Raising a lower bound for paired electrons, a few operators at a time: two C–H σ bonds and one empty orbital of ZnH(CH₃)

ZnH(CH₃), bent to 120°. Bond lengths in Å: C–H4, C–H5 1.10. We keep 4 electrons in 5 delocalized RHF/def2-SVP orbitals, named by their main parts, and freeze the other 36. Filled in the mean field: 1 = σ(C–H4) + σ(C–H5), 2 = σ(C–H4) − σ(C–H5). Empty: 3 = p(Zn), 4 = σ*(C–H4) − σ*(C–H5), 5 = σ*(C–H4) + σ*(C–H5).

We keep only the states in which every orbital is empty or holds a pair (seniority zero), so that each orbital is a pseudospin. Let b_p remove the pair from orbital p, and n_p = b_p†b_p. Operators on different orbitals commute, b_p b_p = 0 and b_p b_p† = 1 − n_p. Then H = Σ ε_p n_p + Σ_(p<q) [V_pq n_p n_q + K_pq (b_p†b_q + b_q†b_p)], where ε is the energy of a pair, V the repulsion of two pairs and K the exchange integral. It is defined by these rounded values, in millihartree, and any others are zero.
ε1 = −3846, ε2 = −3344, ε3 = −968, ε4 = −1883, ε5 = −1985
V12 = 1799, V13 = 850, V14 = 1932, V15 = 2001, V23 = 872, V24 = 1815, V25 = 1867, V34 = 880, V35 = 841, V45 = 1829
K12 = 140, K13 = 5, K14 = 50, K15 = 111, K23 = 8, K24 = 110, K25 = 67, K34 = 4, K35 = 3, K45 = 99

E₀ is the lowest energy of this H for 2 pairs. Leaving out states can only raise the energy, so a lower bound for this H is not one for the whole active space. ⟨H⟩ is linear in the moments, the expectation values of normal-ordered products. As H is real, we can take the state to be real, so that a product and its adjoint have the same moment. Minimizing ⟨H⟩ over all values of the moments that meet a chosen set of necessary conditions is a semidefinite program, and gives a lower bound (the moment or sum-of-squares hierarchy, or bootstrap).

The conditions that we impose are:
- Products of occupations have the moments of some probability distribution over determinants with 2 pairs. Any other moment has the box bounds ±0.5.
- The square O†O has ⟨O†O⟩ ≥ 0 for every real combination O of the operators in a chosen basis, so that their moment matrix ⟨A†B⟩ is positive semidefinite. The basis can hold products of b, b† and n on up to two orbitals. The matrix has a block for each change in the number of pairs: b (with nb), b† (with nb†), b†b (with 1, n and nn), bb and b†b†. A moment enters the program when it first appears in H or in a condition, so a larger basis can bring new unknowns. So we test a candidate on the known part of its matrix, leaving out the operators whose products with it are new moments.

This H is small enough to diagonalize, so we do that first. To make a trial state, we take the main kets of the exact lowest state, and optimize and round their amplitudes. This trial state, which we don't normalize, gives an upper bound. Its kets list the orbitals that hold a pair.
ψ = 200|1 2⟩ − 13|1 4⟩ − 11|2 5⟩ − 7|1 5⟩ − 4|2 4⟩
Its energy is U ≈ −5407.211, and its correlation energy, counted from its first ket, is 16.2. The orbitals hold 1.99, 1.99, 0.00, 0.01 and 0.01 electrons. By the gap we mean U minus the lower bound, and by a gain or loss a rise or fall of the lower bound. We also use E₀ to judge our progress and decide when to stop.

We start with these operators in the basis:
Block b†: b1†, b2†, b3†, b4†, b5†
The bound is then −5506.7.

At each step we look for single operators or small groups that would rule out the current minimizer, and shortlist them, mainly by cheap estimates that use ψ. We try each candidate by solving again, and keep the one that raises the bound most per operator. Those that we show or work through are picked afterwards: the winner, and a sample that favours large gains and violations. Choices are made before rounding, and ties or very near ties are broken arbitrarily. Gains, losses and computed bounds follow from the rounded gaps, so a very small gain or loss shows as zero. Moments, matrix entries, weights and other diagnostics are each rounded from unrounded values, so they can disagree in the last digits, or show as zero when small. Numbers are computed in floating point unless they are called proved. Proved bounds are rounded outwards, and the windows between them come from the printed numbers, as do percentages. By the minimizer we mean the optimal moments, taken near their analytic centre if they aren't unique.

The dual solution is a certificate: it writes ⟨H⟩ as the bound plus nonnegative terms, such as weighted squares. A term's slack is its value in ψ, so the slacks add up to the gap and show where the bound, or ψ, falls short. In a tight certificate, an operator's square can therefore have a large weight only if the operator nearly annihilates ψ. A certificate's split into squares isn't unique, so squares that we quote in different places can come from different splits. In tables, O combines the new operators, and perhaps some already in the basis, so that its square has a negative average at the minimizer.

Step 1. The gap is 99.5. We try 22 candidates, and show 9.
Terms with most slack, taking at most one from each block: 178(0.5 + ⟨b4†b5⟩) has 90.
add | O | ⟨O†O⟩ | in ψ | gain
n4, b4†b5 | n4 + b4†b5 | −1.0 | 0.02 | 91.4
b5†b4, n5 | b5†b4 + n5 | −1.0 | 0.02 | 91.4
b4, b5 | b4 + b5 | −1.0 | 0.02 | 91.2
n3b4†, n4b3† | n3b4† + n4b3† | −1.0 | <0.01 | 3.3
n4b3† | n4b3† + 0.4 b4† | −0.24 | 0.16 | 3.2
n3b5† | n3b5† + 0.4 b3† | −0.24 | 0.16 | 2.2
n4b5† | n4b5† + 0.4 b4† | −0.24 | 0.17 | 72.7
n4b5†, n5b4† | n4b5† + n5b4† | −1.0 | 0.02 | 91.4
n5b4† | n5b4† + 0.4 b5† | −0.24 | 0.17 | 71.9
We keep n4b5†. The new certificate has n4b5† in the square of n4b5† + 0.14 b4†, with weight 655, and its cross terms with n4b5† supply 178 of the coefficient 198 of ⟨b4†b5⟩ in ⟨H⟩.

If a square averages to −v at the minimizer, forcing it up to zero should raise the bound by about kv²/2, where k is its stiffness. A new operator often gains more than that, since it allows other squares too. One extra solve gives the stiffness of every square: 1/k = gᵀ(∇²Φ)⁻¹g, where g is the gradient of that average with respect to the independent moments, and Φ = −μ Σ log det is the interior-point solver's barrier, summed over the blocks and scalar inequalities, at the central path's point with μ = gap/200. These estimates can be a poor guide, so we leave them out at steps where box bounds account for much of the gap, and out of a step's table, or its set of worked examples, if that has an estimate far above the gap.

Step 2. The gap is 26.83. We try 24 candidates, and show 9.
Terms with most slack: the square of n4b5† + 0.46 b2† + 0.2 b1† + 0.19 b4† + … with weight 568 has 18.
(a) The minimizer has ⟨b3†b4⟩ = −0.5 (0.00 in ψ; coefficient 8 in ⟨H⟩, counting every term with this moment), ⟨n3⟩ = 0, ⟨n4⟩ = 0.02 and ⟨n3n4⟩ = 0. For O = b4†b3 + n4,
⟨O†O⟩ = [⟨n3⟩ − ⟨n3n4⟩] + ⟨n4⟩ + 2⟨b3†b4⟩ = 0.00 + 0.02 − 1.00 = −0.98, against less than 0.01 in ψ.
Adding b4†b3 and n4 would give the enlarged matrix the lowest eigenvalue −0.49, whose eigenvector's square has stiffness 250, which suggests a gain of 30, except that a gain can't exceed the gap. They gain 3.00.
(b) The minimizer has ⟨b4†b5⟩ = −0.13 (0.00 in ψ; coefficient 198 in ⟨H⟩), ⟨n5⟩ = 0 and ⟨n4n5⟩ = 0. For O = n5b4† + 0.9 n4b5†,
⟨O†O⟩ = [⟨n5⟩ − ⟨n4n5⟩] + 0.81[⟨n4⟩ − ⟨n4n5⟩] + 1.8⟨b4†b5⟩ = 0.00 + 0.02 − 0.23 = −0.21, against 0.014 in ψ.
Adding n5b4† would bring in the new moments ⟨n5b1†b4⟩, ⟨n5b2†b4⟩ and ⟨n5b3†b4⟩, and give eigenvalue −0.14 and stiffness 3100, so we expect 30, except that a gain can't exceed the gap. It gains 18.78.
(c) The minimizer has ⟨b3†b5⟩ = −0.5 (0.00 in ψ; coefficient 6 in ⟨H⟩) and ⟨n3n5⟩ = 0. For O = n3b5† + n5b3†,
⟨O†O⟩ = [⟨n3⟩ − ⟨n3n5⟩] + [⟨n5⟩ − ⟨n3n5⟩] + 2⟨b3†b5⟩ = 0.00 + 0.00 − 1.00 = −1.00, against less than 0.01 in ψ.
Adding n3b5† and n5b3† would bring in 6 new moments, and give eigenvalue −0.71 and stiffness 44, so we expect 11. They gain 4.42, and separately they gain 2.15 and 4.41.
Gains from other candidates: n3 and b3†b4 → 3.00; b5†b4 and n5 → 18.78; b3 and b4 → 3.00; b3, b4 and b5 → 24.23; n3b4† and n4b3† → 3.00; n3b5† → 2.15.
We keep n5b4†.

Step 3. The gap is 8.05. We try 22 candidates.
Terms with most slack: 6.6(0.5 + ⟨b3†b4⟩) has 3.3; 4.8(0.5 + ⟨b3†b5⟩) has 2.4; the square of n4b5† + 0.78 b2† + 0.67 b1† + 0.52 n5b4† + … with weight 158 has 1.8.
The off-diagonal moments that lower the minimizer's energy most, relative to ψ, are ⟨b3†b4⟩ = −0.5 (0.00 in ψ; coefficient 8 in ⟨H⟩), ⟨b3†b5⟩ = −0.5 (0.00 in ψ; coefficient 6 in ⟨H⟩), ⟨b2†b4⟩ = −0.072 (−0.064 in ψ; coefficient 220 in ⟨H⟩) and ⟨b4†b5⟩ = −0.001 (0.003 in ψ; coefficient 198 in ⟨H⟩).
As a check, we then solve for each operator not yet in block b†, with these gains: n1b2† → 0.00; n2b1† → 0.07; n1b3† → 0.00; n3b1† → 0.00; n1b4† → 0.00; n4b1† → 0.00; n1b5† → 0.00; n5b1† → 0.00; n2b3† → 0.00; n3b2† → 0.00; n2b4† → 0.00; n4b2† → 0.41; n2b5† → 0.00; n5b2† → 0.07; n3b4† → 2.81; n4b3† → 3.02; n3b5† → 2.11; n5b3† → 2.30.
The best of these is also the best of our candidates. We keep n4b3†.

Step 4. The gap is 5.03. We try 22 candidates, and show 7.
Off the diagonal, the energy is lowered most by ⟨b3†b5⟩ = −0.5 (0.00 in ψ; coefficient 6 in ⟨H⟩), ⟨b2†b4⟩ = −0.074 (−0.064 in ψ; coefficient 220 in ⟨H⟩) and ⟨b4†b5⟩ = −0.003 (0.003 in ψ; coefficient 198 in ⟨H⟩).
The minimizer has ⟨b3†b5⟩ = −0.5 (0.00 in ψ; coefficient 6 in ⟨H⟩), ⟨n3⟩ = 0.00, ⟨n5⟩ = 0.00 and ⟨n3n5⟩ = 0.00. For O = b5†b3 + 0.9 n5 + 0.3,
⟨O†O⟩ = [⟨n3⟩ − ⟨n3n5⟩] + 0.81⟨n5⟩ + 0.09 + 2.4⟨b3†b5⟩ + 0.54⟨n5⟩ = 0.00 + 0.00 + 0.09 − 1.20 + 0.00 = −1.11, against 0.10 in ψ.
Adding the constant, b5†b3 and n5 would constrain ⟨b3†b5⟩, whose box-bound term has slack 2.4. They gain 2.37.
Other candidates:
add | O | ⟨O†O⟩ | in ψ | gain
1, n3, b3†b5 | b3†b5 + 0.9 n3 + 0.3 | −1.1 | 0.09 | 2.37
n3, b3†b5 | n3 + b3†b5 | −1.0 | <0.01 | 2.37
b4†b3, b4†b5 | b4†b3 + b4†b5 | −1.0 | <0.01 | 2.35
b3, b5 | b3 + b5 | −1.0 | <0.01 | 2.35
n3b5†, n5b3† | n3b5† + n5b3† | −1.0 | <0.01 | 2.38
n5b3† | n5b3† + 0.4 b5† | −0.24 | 0.16 | 2.30
We keep n5b3†.

Step 5. The gap is 2.732. We try 23 candidates, and show 7.
Off the diagonal, the energy is lowered most by ⟨b2†b4⟩ = −0.074 (−0.064 in ψ; coefficient 220 in ⟨H⟩), ⟨b4†b5⟩ = −0.004 (0.003 in ψ; coefficient 198 in ⟨H⟩) and ⟨b1†b5⟩ = −0.058 (−0.055 in ψ; coefficient 222 in ⟨H⟩).
The minimizer has ⟨b4†b5⟩ = −0.004 (0.003 in ψ; coefficient 198 in ⟨H⟩). For A = b5†b4, B = n5 and C = b5†b2,
⟨A†A⟩ = ⟨n4⟩ − ⟨n4n5⟩ = 0.003
⟨A†B⟩ = ⟨b4†b5⟩ = −0.0036, ⟨B†B⟩ = ⟨n5⟩ = 0.005
⟨A†C⟩ = ⟨b2†b4⟩ − ⟨n5b2†b4⟩ = −0.074, ⟨B†C⟩ = ⟨b2†b5⟩ = −0.041, ⟨C†C⟩ = ⟨n2⟩ − ⟨n2n5⟩ = 0.99
So O = A + 0.7B + 0.1C has ⟨O†O⟩ = −0.010, against 0.0035 in ψ.
Adding b5†b2, b5†b4 and n5 would give eigenvalue −0.0071 and stiffness 93000, so we expect 2.3. They gain 1.214.
Other candidates:
add | lowest eigenvector of the enlarged matrix | eigenvalue −v | eigenvector's square in ψ | k | kv²/2 | gain
n3, b3†b4 | 0.7 b3†b4 + 0.7 n3 | −0.050 | 0.0023 | 360 | 0.45 | 0.260
b4†b2, n4, b4†b5 | 0.8 n4 + 0.5 b4†b5 + 0.08 b4†b2 | −0.0071 | 0.0023 | 89000 | 2.2 | 1.209
b4†b3, n4 | 0.7 n4 + 0.7 b4†b3 | −0.050 | 0.0023 | 360 | 0.45 | 0.260
b2, b4, b5 | 0.8 b4 + 0.5 b5 + 0.08 b2 | −0.0071 | 0.0023 | 85000 | 2.1 | 1.046
n3b4† | 0.7 n4b3† + 0.7 n3b4† − 0.05 n5b4† + 0.04 b3† + … | −0.052 | 0.0050 | 300 | 0.41 | 0.262
n3b5† | 0.7 n3b5† + 0.7 n5b3† + … | −0.032 | 0.0032 | 170 | 0.087 | 0.078
We keep b5†b2, b5†b4 and n5. To see why b5†b4 and b5†b2 go together, note that b5†b4|1 4⟩ = b5†b2|1 2⟩. These kets have amplitudes −13 and 200 in ψ, so they cancel in b5†b4 + 0.065 b5†b2. Its square averages to 0.00040 in ψ, against 0.0046 for b5†b4 alone. The new certificate has b5†b2 in the square of b5†b4 + 0.68 n5 + 0.09 b5†b2, with weight 136.

Step 6. The gap is 1.518. We try 22 candidates, and show 9.
Slack in each block or other part of the certificate, leaving out any that rounds to zero: determinants 0.02, b†b 0.44, b† 1.06.
Terms with most slack: the square of n4b3† − 0.97 n5b3† + 0.42 b2† + 0.36 b1† + … with weight 37 has 0.55; the square of b5†b4 + 0.68 n5 + 0.09 b5†b2 with weight 136 has 0.44.
(a) The minimizer has ⟨b3†b4⟩ = −0.071 (0.00 in ψ; coefficient 8 in ⟨H⟩), ⟨n3⟩ = 0.00, ⟨n4⟩ = 0.01, ⟨n3n5⟩ = 0.00, ⟨n4n5⟩ = 0 and ⟨n5b3†b4⟩ = 0.000. For O = b5†b3 + b5†b4,
⟨O†O⟩ = [⟨n3⟩ − ⟨n3n5⟩] + [⟨n4⟩ − ⟨n4n5⟩] + 2[⟨b3†b4⟩ − ⟨n5b3†b4⟩] = 0.000 + 0.010 − 0.142 = −0.132, against 0.005 in ψ.
Adding b5†b3 would give eigenvalue −0.079 and stiffness 470, so we expect 1.5. It gains 0.544.
(b) The minimizer has ⟨n3n4⟩ = 0. For O = n3b4† + n4b3†,
⟨O†O⟩ = [⟨n3⟩ − ⟨n3n4⟩] + [⟨n4⟩ − ⟨n3n4⟩] + 2⟨b3†b4⟩ = 0.000 + 0.010 − 0.142 = −0.132, against 0.005 in ψ.
Adding n3b4† would bring in the new moments ⟨n3b1†b4⟩, ⟨n3b2†b4⟩ and ⟨n3b4†b5⟩, and give eigenvalue −0.072 and stiffness 860, so we expect 2.2, except that a gain can't exceed the gap. It gains 0.442.
Gains from other candidates: n3 and b3†b4 → 0.442; b4†b3 and n4 → 0.442; b4†b3, n4 and b4†b5 → 0.507; b3 and b4 → 0.442; b3, b4 and b5 → 0.506; n3b2† → 0.090; b2b4 and b3b4 → 0.303.
We keep b5†b3.

Step 7. The gap is 0.974. We try 22 candidates, and show 7.
Terms with most slack: the square of b5†b4 + 0.53 n5 + 0.08 b5†b2 + … with weight 175 has 0.42; the square of n5b3† + 0.43 b2† + 0.39 b1† + 0.05 n5b4† + … with weight 76 has 0.33.
The minimizer has ⟨n2n4⟩ = 0.0016 (0.0004 in ψ), ⟨n4⟩ = 0.0044 and ⟨b2†b4⟩ = −0.064. For O = n4b2† + 0.06 b4†,
⟨O†O⟩ = [⟨n4⟩ − ⟨n2n4⟩] + 0.0036[1 − ⟨n4⟩] + 0.12⟨b2†b4⟩ = 0.00280 + 0.00358 − 0.00768 = −0.00130, against 0.00004 in ψ.
Adding n4b2† would bring in the new moments ⟨n4b1†b2⟩ and ⟨n4n5b2†b3⟩, and give eigenvalue −0.0022 and stiffness 11000, so we expect 0.027. It gains 0.039.
Other candidates:
add | eigenvector | −v | in ψ | k | kv²/2 | gain
n1, b1†b5 | b1†b5 + 0.06 n1 | −0.0011 | 0.00003 | 51000 | 0.031 | 0.118
b5†b1 | 0.9 n5 + 0.3 b5†b3 − 0.1 b5†b4 + 0.05 b5†b1 | −0.0013 | 0.00064 | 20000 | 0.017 | 0.143
b1, b2, b5 | b5 + 0.06 b1 + 0.04 b2 | −0.0024 | 0.00005 | 55000 | 0.16 | 0.339
n4b1† | 0.8 b1† − 0.5 n4b1† + 0.05 b5† − 0.03 n4b5† + … | −0.00067 | 0.000017 | 130000 | 0.029 | 0.115
b1†b4†, b4†b5† | b1†b4† + 0.06 b4†b5† | −0.0011 | 0.00001 | 50000 | 0.030 | 0.114
b2†b5†, b4†b5† | b2†b5† + 0.06 b4†b5† | −0.0010 | <0.00001 | 58000 | 0.029 | 0.003
We keep b5†b1. Note that n5|2 5⟩ = b5†b1|1 2⟩. These kets have amplitudes −11 and 200 in ψ, so they cancel in n5 + 0.055 b5†b1. Its square averages to 0.0012 in ψ, against 0.0042 for n5 alone. The new certificate has b5†b1 in the square of n5 + 0.15 b5†b4 + 0.05 b5†b1 + …, with weight 176.

Step 8. The gap is 0.831. We try 22 candidates, and show 8.
The minimizer has ⟨n5b1†b2⟩ = −0.5 (0.00 in ψ; coefficient 0 in ⟨H⟩), ⟨n2⟩ = 0.99, ⟨n5⟩ = 0.00 and ⟨n1n5⟩ = 0. For O = b2† + n5b1†,
⟨O†O⟩ = [1 − ⟨n2⟩] + [⟨n5⟩ − ⟨n1n5⟩] + 2⟨n5b1†b2⟩ = 0.01 + 0.00 − 1.00 = −0.99, against 0.01 in ψ.
Adding n5b1† would bring in the new moment ⟨n4n5b1†b3⟩. It gains 0.626.
Other candidates:
add | O | ⟨O†O⟩ | in ψ | gain
b1†b2 | b1†b2 + n5 | −1.0 | 0.01 | 0.612
b1†b5, b2†b5 | b1†b5 + b2†b5 | −1.0 | 0.01 | 0.613
b2†b1 | b2†b1 + n5 | −1.0 | 0.01 | 0.608
n5b1, n5b2 | n5b1 + n5b2 | −1.0 | 0.01 | 0.613
n5b2† | b1† + n5b2† | −1.0 | 0.01 | 0.626
b1b5, b2b5 | b1b5 + b2b5 | −1.0 | 0.01 | 0.613
b1†b5†, b2†b5† | b1†b5† − b2†b5† | −1.0 | <0.01 | 0.623
We keep n5b1†.

With 10 operators added, the bound is −5407.416 and the gap is 0.205. We stop here, because little is left to gain in this way.

Gains from completing one block: b†b → 0.064; b → 0.064; b† → 0.064; bb → 0.060; b†b† → 0.000.
Putting every allowed operator into the basis would leave a gap of 0.141.

For a proof in whole numbers, we take the conditions that we chose, and leave out operators or split blocks wherever that loses little. We then search for whole numbers near their sum-of-squares certificate for 40⟨H⟩, by lattice reduction and simulated annealing. Each Gram matrix Z below is given by its lower triangle. It is positive semidefinite, since in Gaussian elimination every pivot is positive, and so Σ Z_AB ⟨A†B⟩ ≥ 0.

b5†b4: 11238
n5: 3702 9707
b5†b3: 138 98 3473
b5†b2: 864 582 34 77
b5†b1: 403 589 12 47 39
Pivots: 11238, 8487, 3471, 0.02, 0.02

n5b1†: 134464
b1†: −67512 68110
b2†: 47 5553 52814
b5†: 3638 213 2098 280
b4†: −1228 1597 3536 140 259
n5b4†: 2737 −1106 864 118 36 168
n5b3†: 300 −124 34 11 0 76 53
n4b3†: 0 0 0 0 0 60 42 41
b3†: −164 188 286 11 22 2 0 0 2
Pivots: 134464, 34213, 51905, 0.02, 0.03, 97, 0.27, 3.6, 0.06

Subtract the averages of all these from 40⟨H⟩. For example, these coefficients of 40⟨H⟩ split as follows:
⟨b1†b2⟩: 11200 = 94 (b†b) + 11106 (b†)
⟨b1†b4⟩: 4000 = 806 (b†b) + 3194 (b†)
⟨b1†b5⟩: 8880 = 1178 (b†b) + 7702 (b†)
⟨b2†b4⟩: 8800 = 1728 (b†b) + 7072 (b†)
⟨b2†b5⟩: 5360 = 1164 (b†b) + 4196 (b†)
⟨b4†b5⟩: 7920 = 7404 (b†b) + 516 (b†)
The part of the remainder that has only occupations is −121465 − 85769⟨n1⟩ − 81023⟨n2⟩ − 42191⟨n3⟩ − 86340⟨n4⟩ − 88560⟨n5⟩ + 71960⟨n1n2⟩ + 34000⟨n1n3⟩ + 77280⟨n1n4⟩ + 79519⟨n1n5⟩ + 34880⟨n2n3⟩ + 72600⟨n2n4⟩ + 74757⟨n2n5⟩ + 35241⟨n3n4⟩ + 37166⟨n3n5⟩ + 84554⟨n4n5⟩ + 84⟨n3n4n5⟩.
Its lowest values on determinants are −216297 on n1n2, −216294 on n1n4, −216291 on n2n5, −216275 on n1n5, −216228 on n2n4 and −215425 on n1n3.
Every other moment cancels.
So E₀ ≥ −216297/40. The computed bound was −5407.416, so this shorter proof gives up 0.009.

With the trial state, we have proved −5407.425 ≤ E₀ ≤ −5407.211, a window of 0.214, or 1.3% of ψ's correlation energy. Our earlier diagonalization gave E₀ ≈ −5407.352, so the lower bound is off by 0.073 and the upper by 0.141.